Weighted cluster bounds for the Hubbard model on the three-leg ladder at n = 7/9

Spin-½ electrons move on an infinite one-dimensional lattice with sites A, B and C in each cell. Each cell's bonds, with the far end's cell offset in brackets, are of three types:
  α (legs): A–A(1), C–C(1), with t = 1
  β (legs): B–B(1), with t = 1
  γ (rungs): A–B, B–C, with t = 0.5
Coordination numbers are 3 for A and C, and 4 for B.

  H = −Σ_bonds t T_ij + Σ_sites U d_i,

with T_ij = Σ_σ (c†_iσ c_jσ + h.c.), n_i = n_i↑ + n_i↓ and d_i = n_i↑ n_i↓. Here U = 8. There are n = 7/9 electrons per site, or 7/3 per cell, and e is the ground-state energy per site. How well do clusters of 2 to 8 sites, and stars, bound e from below?

Bounds are rounded outwards (lower ones down, upper ones up), and levels are rounded down unless marked “about”. Unless stated otherwise, gaps and percentages come from the printed numbers.

Single bonds. Sharing each site's terms equally among its bonds writes H − μ Σ n_i, with μ = −0.2, as a sum of two-site operators h.
  α, 2 per cell (1 = A, 2 = A): h = −T_12 + (8/3)(d_1 + d_2) + (1/15)(n_1 + n_2). With N = 0 to 4 electrons the lowest levels are 0, −14/15, 22/15 − (2/3)√13 ≥ −0.9371, 28/15 and 5.6.
  β, 1 per cell (1 = B, 2 = B): h = −T_12 + 2(d_1 + d_2) + 0.05(n_1 + n_2). The levels are 0, −0.95, 1.1 − √5 ≥ −1.1361, 1.15 and 4.2.
  γ, 2 per cell (1 = A, 2 = B): h = −0.5 T_12 + (8/3) d_1 + 2 d_2 + (1/15) n_1 + 0.05 n_2. The levels are 0, −0.4418, −0.2588, 1.9027 and 4.9.
A cell has ⟨Σ n_i⟩ = 7/3, so e ≥ [2 × (−0.9371) − 1.1361 + 2 × (−0.4418) − 0.2 × 7/3]/3 ≥ −1.4536.

Stars. Give each site its own terms, with μ = 1, and half of each of its bonds. Its neighbours then enter through a single orbital 2, with hopping ½√(Σt²).
  A and C: Σt² = 2 × 1² + 0.5², so h = −0.75 T_12 + 8 d_1 − n_1, with lowest levels 0, −0.5 − 0.25√13 ≥ −1.4014, −1.7776, 2.5 − 0.25√205 ≥ −1.0795 and 6 for N = 0 to 4.
  B: Σt² = 2 × 1² + 2 × 0.5², so h = −√0.625 T_12 + 8 d_1 − n_1, with lowest levels 0, −0.5 − 0.25√14 ≥ −1.4355, −1.8392, 2.5 − 0.25√206 ≥ −1.0882 and 6 for N = 0 to 4.
So e ≥ [2 × (−1.7776) − 1.8392 + 1 × 7/3]/3 ≥ −1.0204.

Upper bounds come from trial states. Uncorrelated sites, filled at random so as to minimize just the on-site terms, have energy 0. A Hartree–Fock state in a quadrupled cell (local spins up to 0.42, a net spin of 0.04 per site, densities that differ by up to 0.26 on equivalent sites) gives e ≤ −0.4866. Matrix-product states of bond dimension 16, 40 and 100 give e ≤ −0.5563, −0.6185 and −0.6503. A gap is the distance from a lower bound to −0.6503, relative to the energy 0.6503 gained over the uncorrelated sites.

Anderson's clusters. Averaging a ground state over the lattice's symmetries keeps its energy and gives equivalent terms equal means. The equivalent sites are A ~ C. So if a cluster operator h has the same total coefficient, for each type of term, as one cell of H − μ Σ n_i, then 3e − (7/3)μ = ⟨h⟩, which is at least the lowest level λ of h over all sectors of particle number and Sᶻ. Each bound has its own best μ, and a cluster's means refer to a mixture of the lowest states of h with the right density. Several clusters (I, II, …) may share h, and then their λ add. In equal sharing, each of them counts once for every symmetric copy that it has per cell. The table gives the lower bound on e when each total is shared equally, and when the shares are optimized. Sites are named by position, so B1 is site B of cell 1.
row | sites | shape | bonds | largest sector | equal weights | optimized | gap | seconds
(a) | A0 B0 A1; B0 B1 B2 | path; path | 1α 1γ; 2β | 9 | −1.2099 | −1.1738 | 81% | 0.1
(b) | A0 B0 A1; A0 B0 B1 | path; path | 1α 1γ; 1β 1γ | 9 | −1.3031 | −1.1933 | 83% | 0.1
(c) | A0 B0 A1 B1 | 4-ring | 1α 1β 2γ | 36 | −1.0447 | −1.0447 | 61% | <0.1
(d) | A0 B0 A1 B1 A2 | 4-ring, one dangling site | 2α 1β 2γ | 100 | −0.9602 | −0.9339 | 44% | 0.2
(e) | A0 B0 A1 B1 A2 B2 | two 4-rings | 2α 2β 3γ | 400 | −0.8670 | −0.8394 | 29% | 0.3
(f) | A0 A1 B1 A2 B2 A3 | 4-ring, two dangling sites | 3α 1β 2γ | 400 | −0.9030 | −0.8711 | 34% | 0.3
(g) | A0 B0 A1 B1 A2 B2 A3 | two 4-rings, one dangling site | 3α 2β 3γ | 1225 | −0.8472 | −0.8038 | 24% | 2
(h) | A0 B0 A1 B1 C1 A2 B2 | two 4-rings, one dangling site | 2α 2β 4γ | 1225 | −0.9475 | −0.8379 | 29% | 1
(i) | A0 B0 A1 B1 A2 B2 A3 B3 | three 4-rings | 3α 3β 4γ | 4900 | −0.8381 | −0.7912 | 22% | 8
With equal weights (h) loses to some smaller cluster. Optimized, (g) with 7 sites beats every equal-weight row.

Number the sites as listed, from 1. Row (a) has bonds α 13, γ 12 in I and β 12 23 in II. Its optimized weights, at μ = 1.27, round to
  h on I = −2 T_13 − T_12 + 9.66 d_1 + 6.34 d_3 + 2.2 d_2 − 1.57 n_1 − 0.97 n_3 − 0.53 n_2.
  h on II = −(T_12 + T_23)/2 + 2.36(d_1 + d_3)/2 + 3.44 d_2 − 0.47(n_1 + n_3)/2 − 0.27 n_2.
With 0, 1, 2, … electrons the lowest levels are about 0.00, −3.49, −5.019, −5.019, −3.26, 2.81, 12.06 on I; 0.00, −0.96, −1.466, −1.40, −0.58, 0.94, 4.32 on II. The proved minima give e ≥ [−5.0189 − 1.4659 + 1.27 × 7/3]/3 ≥ −1.1739. A separate certificate, not shown, has less rounded coefficients, and its own minima over all particle numbers give −1.1738.

Row (d) has bonds α 13 35, β 24, γ 12 34. Its optimized weights, at μ = 0.63, round to
  h = −0.67 T_13 − 1.33 T_35 − T_24 − 0.37 T_12 − 0.63 T_34 + 2.36 d_1 + 8.94 d_3 + 4.7 d_5 + 4.02 d_2 + 3.98 d_4 − 0.3 n_1 − 0.69 n_3 − 0.27 n_5 − 0.34 n_2 − 0.29 n_4.
The levels are about 0.00, −2.21, −3.72, −4.270, −4.271, −3.93, −1.88, 1.66, 6.17, 11.42, 20.22. The proved minimum gives e ≥ [−4.2715 + 0.63 × 7/3]/3 ≥ −0.9339.

Row (e) has bonds α 13 35, β 24 46, γ 12 34 56. Its optimized weights, at μ = 0.92, round to
  h = −2(T_13 + T_35)/2 − (T_24 + T_46)/2 − 0.47(T_12 + T_56)/2 − 0.53 T_34 + 7.49(d_1 + d_5)/2 + 8.51 d_3 + 3.77(d_2 + d_6)/2 + 4.23 d_4 − 0.93(n_1 + n_5)/2 − 0.91 n_3 − 0.39(n_2 + n_6)/2 − 0.53 n_4.
The levels are about 0.00, −2.27, −3.68, −4.31, −4.664, −4.665, −4.37, −2.77, −0.70, 2.30, 5.92, 10.40, 18.48. The proved minimum gives e ≥ [−4.6651 + 0.92 × 7/3]/3 ≥ −0.8395. A separate certificate with less rounded coefficients gives −0.8394.

Row (g) has bonds α 13 35 57, β 24 46, γ 12 34 56. In its certificate, at μ = 1.05, h is the sum over rows of the coefficient times the average of the operators.
operators | equal share | mean at equal shares (uncertified) | optimized coefficient, rounded
T_ij on α bonds, total −2:
  T_13 | 1/3 | 0.95 | −0.65
  T_35 | 1/3 | 0.84 | −0.95
  T_57 | 1/3 | 1.04 | −0.4
T_ij on β bonds, total −1:
  T_24 | 1/2 | 1.02 | −0.45
  T_46 | 1/2 | 0.95 | −0.55
T_ij on γ bonds, total −1:
  T_12 | 1/3 | 0.56 | −0.17
  T_34 | 1/3 | 0.29 | −0.52
  T_56 | 1/3 | 0.44 | −0.31
d_i on A and C, total 16:
  d_1 | 1/4 | 0.02 | 2.44
  d_3 | 1/4 | 0.04 | 6.79
  d_5 | 1/4 | 0.05 | 5.54
  d_7 | 1/4 | 0.02 | 1.23
d_i on B, total 8:
  d_2 | 1/3 | 0.03 | 1.6
  d_4 | 1/3 | 0.05 | 4.26
  d_6 | 1/3 | 0.02 | 2.14
n_i on A and C, total −2.1:
  n_1 | 1/4 | 0.79 | −0.29
  n_3 | 1/4 | 0.74 | −0.89
  n_5 | 1/4 | 0.79 | −0.75
  n_7 | 1/4 | 0.83 | −0.17
n_i on B, total −1.05:
  n_2 | 1/3 | 0.74 | −0.24
  n_4 | 1/3 | 0.76 | −0.54
  n_6 | 1/3 | 0.77 | −0.27
The levels are about 0.00, −2.13, −3.55, −4.21, −4.62, −4.862, −4.860, −4.62, −3.50, −2.08, 0.01, 2.27, 6.08, 11.09, 17.70. The proved minimum gives e ≥ [−4.8625 + 1.05 × 7/3]/3 ≥ −0.8042. A separate certificate with less rounded coefficients gives −0.8038. Equal weights let ⟨T_12⟩ exceed ⟨T_34⟩ by 0.27, and the optimum brings both to about 0.36.

Reweighting (g) gains 0.0434, or 22% of its gap at equal weights. By the unrounded bounds of separate runs, reweighting only d_i gives 18% of that gain, only T_ij gives 18% and only n_i gives 5%. Reweighting all but d_i gives 24%, all but T_ij gives 36% and all but n_i gives 54%.

The gap 0.1535 of (g) splits among the terms of H by the difference of their uncertified means:
term | coefficient per site | mean in the bound | in the best trial state | part of the gap
T_ij on α bonds | −2/3 | 0.90024 | 0.74814 | 0.1014
T_ij on β bonds | −1/3 | 0.96976 | 0.71429 | 0.0852
T_ij on γ bonds | −1/3 | 0.35621 | 0.29350 | 0.0209
d_i on A and C | 16/3 | 0.02899 | 0.02252 | −0.0345
d_i on B | 8/3 | 0.03142 | 0.02407 | −0.0196
These approximate parts add up to 0.1534.

Result: −0.7912 ≤ e ≤ −0.6503, a gap of 22%. The lower bound comes from row (i), by a separate certificate that is not shown. The best mean-field energy found, −0.4866, is too high by 0.1637 to 0.3046.